Do the charges −1, −1 and 1 bind at masses 1, 2/3 and 4?

In the 3D continuum (ħ = 1), three particles with masses 1, 2/3 and 4 and charges −1, −1 and 1 have
H = p₁²/2 + 3p₂²/4 + p₃²/8 + 1/r₁₂ − 1/r₁₃ − 1/r₂₃.
E is the bottom of the spectrum at zero total momentum.

Final and intermediate bounds are rounded outwards (lower ones down, upper ones up), with their coefficients rounded in the safe direction and the masses around a fixed centre up. Percentages come from the printed numbers.

1. The threshold. The atom 13 has reduced mass 0.8 and energy −0.4 and the atom 23 has reduced mass 4/7 and energy −2/7, so binding means E < −0.4.

2. One exponential. Any state's mean energy bounds E from above. Put r₁₂ = x + y, r₁₃ = x + z, r₂₃ = y + z, with volume r₁₂r₁₃r₂₃ dx dy dz. For the weight exp(−αx − βy − γz), let Π = αβγ. In units of 1/Π³, the overlap (the integral of 1) is 2(α + β + γ)(αβ + αγ + βγ) − 4Π, and the integral of 1/r₁₂ is 2α²β² + (α + β + γ)Π. By parts, ψ = e^(−F) has ⟨p²⟩ = ⟨∇²F⟩/2. Between two exponentials with exponents a, b and a′, b′ at a particle, its p² gives (a + b)(a′ + b′) − (ab′ + a′b)(1 − cos θ), with θ the angle there, and the integral of 1 − cos θ₁ is 4α²(β + γ). Take ψ = exp(−13r₁₃/2 − r₂₃/2).
ψ² has (α, β, γ) = (13, 1, 14), Π = 182 and overlap 2·28·209 − 4·182 = 10976. 1/r₁₂ gives 2·13² + 5096 = 5434, 1/r₁₃ gives 2·182² + 5096 = 71344 and 1/r₂₃ gives 2·14² + 5096 = 5488.
Then p₁² gives (13/2)·71344 = 463736, p₂² gives (1/2)·5488 = 2744 and p₃² gives (13/2)·71344 + (1/2)·5488 = 466480. The kinetic energy is (1/2)·463736 + (3/4)·2744 + (1/8)·466480 = 292236 and the net attraction is −5434 + 71344 + 5488 = 71398.
Multiplying the exponents by λ gives ⟨H⟩ ≤ 26.625λ² − 6.50491λ. At λ ≈ 0.1222, E ≤ −6.50491²/(4·26.625) ≤ −0.39731. That is 0.67% above −0.4.

3. Two exponentials. Take ψ = φ + χ/3, with φ = exp(−13r₁₃ − r₂₃) and χ = exp(r₁₂ − 5r₁₃ − 9r₂₃).
φ² has (α, β, γ) = (26, 2, 28), Π = 1456 and overlap 2·56·836 − 4·1456 = 87808. 1/r₁₂ gives 2·52² + 81536 = 86944, 1/r₁₃ gives 2·728² + 81536 = 1141504 and 1/r₂₃ gives 2·56² + 81536 = 87808.
Then p₁² gives 13·1141504 = 14839552, p₂² gives 87808 and p₃² gives 13·1141504 + 87808 = 14927360. The kinetic energy is (1/2)·14839552 + (3/4)·87808 + (1/8)·14927360 = 9351552 and the net attraction is −86944 + 1141504 + 87808 = 1142368.
φχ has (α, β, γ) = (17, 9, 28), Π = 4284 and overlap 2·54·881 − 4·4284 = 78012. 1/r₁₂ gives 2·153² + 231336 = 278154, 1/r₁₃ gives 2·476² + 231336 = 684488 and 1/r₂₃ gives 2·252² + 231336 = 358344. The three 1 − cos θ give 42772, 14580 and 81536.
Then p₁² gives 52·78012 + 13·42772 = 4612660, p₂² gives 8·78012 + 14580 = 638676 and p₃² gives 196·78012 − 122·81536 = 5342960. The kinetic energy is (1/2)·4612660 + (3/4)·638676 + (1/8)·5342960 = 3453207 and the net attraction is −278154 + 684488 + 358344 = 764678.
χ² has (α, β, γ) = (8, 16, 28), Π = 3584 and overlap 2·52·800 − 4·3584 = 68864. 1/r₁₂ gives 2·128² + 186368 = 219136, 1/r₁₃ gives 2·224² + 186368 = 286720 and 1/r₂₃ gives 2·448² + 186368 = 587776.
Then p₁² gives −219136 + 5·286720 = 1214464, p₂² gives −219136 + 9·587776 = 5070848 and p₃² gives 5·286720 + 9·587776 = 6723584. The kinetic energy is (1/2)·1214464 + (3/4)·5070848 + (1/8)·6723584 = 5250816 and the net attraction is −219136 + 286720 + 587776 = 655360.
Relative to φ², the other two have the weights (2/3)·(52/153)³ ≈ 0.02617246 and (1/9)·(13/32)³ ≈ 0.007449680. The sums are about 90362.78 for the norm, 9481048 for the kinetic energy and 1167264 for the attraction.
Multiplying the exponents by λ gives ⟨H⟩ ≤ 104.923λ² − 12.9175λ. At λ ≈ 0.06156, E ≤ −12.9175²/(4·104.923) ≤ −0.39758.

4. Bazley's lower bound. Since p₃² = (p₁ + p₂)² = 0.53p₁² − 53p₂²/47 + (100/47)(0.47p₁ + p₂)², the kinetic energy is at least that of masses 0.884 and 0.821 around a fixed centre. Without 1/r₁₂ the ground state is exp(−0.884r₁₃ − 0.821r₂₃), at −0.442 − 0.4105 = −0.8525, and the next level is 0.307875 higher. The bare ground state has ⟨r₁₂⟩ = 3/1.768 + 3/1.642 − (3·0.884² + 7·0.884·0.821 + 3·0.821²)/(2·1.705³) ≤ 2.571, so by Cauchy–Schwarz 1/r₁₂ is at least 1/2.571 times its projector. That lifts this one state and leaves the next level where it is.
E ≥ −0.8525 + min(1/2.571, 0.307875) ≥ −0.54463.

Result: −0.54463 ≤ E ≤ −0.4, the threshold itself. The trial states reach only −0.39758, so they fail to prove binding. Their failure doesn't prove its absence.

Second case. Three particles with masses 1, 2/3 and 4 and charges −1, −1.2 and 1 have
H = p₁²/2 + 3p₂²/4 + p₃²/8 + 1.2/r₁₂ − 1/r₁₃ − 1.2/r₂₃.

1. The threshold. The atom 13 has reduced mass 0.8 and energy −0.4 and the atom 23 has reduced mass 4/7 and energy −72/175, so binding means E < −72/175 ≈ −0.41143. Far away, particle 1 feels 1/(5r), so any binding has to come from short distances.

2. One exponential. Take ψ = exp(−r₁₃/2 − 13r₂₃/2).
ψ² has (α, β, γ) = (1, 13, 14), Π = 182 and overlap 2·28·209 − 4·182 = 10976. 1/r₁₂ gives 2·13² + 5096 = 5434, 1/r₁₃ gives 2·14² + 5096 = 5488 and 1/r₂₃ gives 2·182² + 5096 = 71344.
Then p₁² gives (1/2)·5488 = 2744, p₂² gives (13/2)·71344 = 463736 and p₃² gives (1/2)·5488 + (13/2)·71344 = 466480. The kinetic energy is (1/2)·2744 + (3/4)·463736 + (1/8)·466480 = 407484 and the net attraction is −1.2·5434 + 5488 + 1.2·71344 = 84580.
Multiplying the exponents by λ gives ⟨H⟩ ≤ 37.125λ² − 7.70590λ. At λ ≈ 0.1038, E ≤ −7.70590²/(4·37.125) ≤ −0.39987. That is 2.8% above −72/175.

3. Two exponentials. Take ψ = φ + 0.9χ, with φ = exp(r₁₂ − 3r₁₃ − 6r₂₃) and χ = exp(−7r₁₃ − r₂₃).
φ² has (α, β, γ) = (4, 10, 18), Π = 720 and overlap 2·32·292 − 4·720 = 15808. 1/r₁₂ gives 2·40² + 23040 = 26240, 1/r₁₃ gives 2·72² + 23040 = 33408 and 1/r₂₃ gives 2·180² + 23040 = 87840.
Then p₁² gives −26240 + 3·33408 = 73984, p₂² gives −26240 + 6·87840 = 500800 and p₃² gives 3·33408 + 6·87840 = 627264. The kinetic energy is (1/2)·73984 + (3/4)·500800 + (1/8)·627264 = 491000 and the net attraction is −1.2·26240 + 33408 + 1.2·87840 = 107328.
φχ has (α, β, γ) = (9, 6, 17), Π = 918 and overlap 2·32·309 − 4·918 = 16104. 1/r₁₂ gives 2·54² + 29376 = 35208, 1/r₁₃ gives 2·153² + 29376 = 76194 and 1/r₂₃ gives 2·102² + 29376 = 50184. The three 1 − cos θ give 7452, 3744 and 17340.
Then p₁² gives 14·16104 + 7·7452 = 277620, p₂² gives 5·16104 + 3744 = 84264 and p₃² gives 72·16104 − 45·17340 = 379188. The kinetic energy is (1/2)·277620 + (3/4)·84264 + (1/8)·379188 = 498813/2 and the net attraction is −1.2·35208 + 76194 + 1.2·50184 = 94165.2.
χ² has (α, β, γ) = (14, 2, 16), Π = 448 and overlap 2·32·284 − 4·448 = 16384. 1/r₁₂ gives 2·28² + 14336 = 15904, 1/r₁₃ gives 2·224² + 14336 = 114688 and 1/r₂₃ gives 2·32² + 14336 = 16384.
Then p₁² gives 7·114688 = 802816, p₂² gives 16384 and p₃² gives 7·114688 + 16384 = 819200. The kinetic energy is (1/2)·802816 + (3/4)·16384 + (1/8)·819200 = 516096 and the net attraction is −1.2·15904 + 114688 + 1.2·16384 = 115264.
Relative to φ², the other two have the weights 1.8·(40/51)³ ≈ 0.8684443 and 0.81·(45/28)³ ≈ 3.362393. The sums are about 84882.87 for the norm, 2442913 for the kinetic energy and 576668.1 for the attraction.
Multiplying the exponents by λ gives ⟨H⟩ ≤ 28.7799λ² − 6.79369λ. At λ ≈ 0.1180, E ≤ −6.79369²/(4·28.7799) ≤ −0.40092.

4. Bazley's lower bound. Since p₃² = (p₁ + p₂)² = 0.094p₁² − 47p₂²/453 + (500/453)(0.906p₁ + p₂)², the kinetic energy is at least that of masses 0.978 and 0.679 around a fixed centre. Without 1.2/r₁₂ the ground state is exp(−0.978r₁₃ − 0.8148r₂₃), at −0.489 − 0.48888 = −0.97788, and the next level is 0.36666 higher. The bare ground state has ⟨r₁₂⟩ = 3/1.956 + 3/1.6296 − (3·0.978² + 7·0.978·0.8148 + 3·0.8148²)/(2·1.7928³) ≤ 2.469, so by Cauchy–Schwarz 1.2/r₁₂ is at least 1.2/2.469 times its projector.
E ≥ −0.97788 + min(1.2/2.469, 0.36666) = −0.61122.

Result: −0.61122 ≤ E ≤ −72/175, the threshold itself. The trial states reach only −0.40092, so they fail to prove binding. Their failure doesn't prove its absence.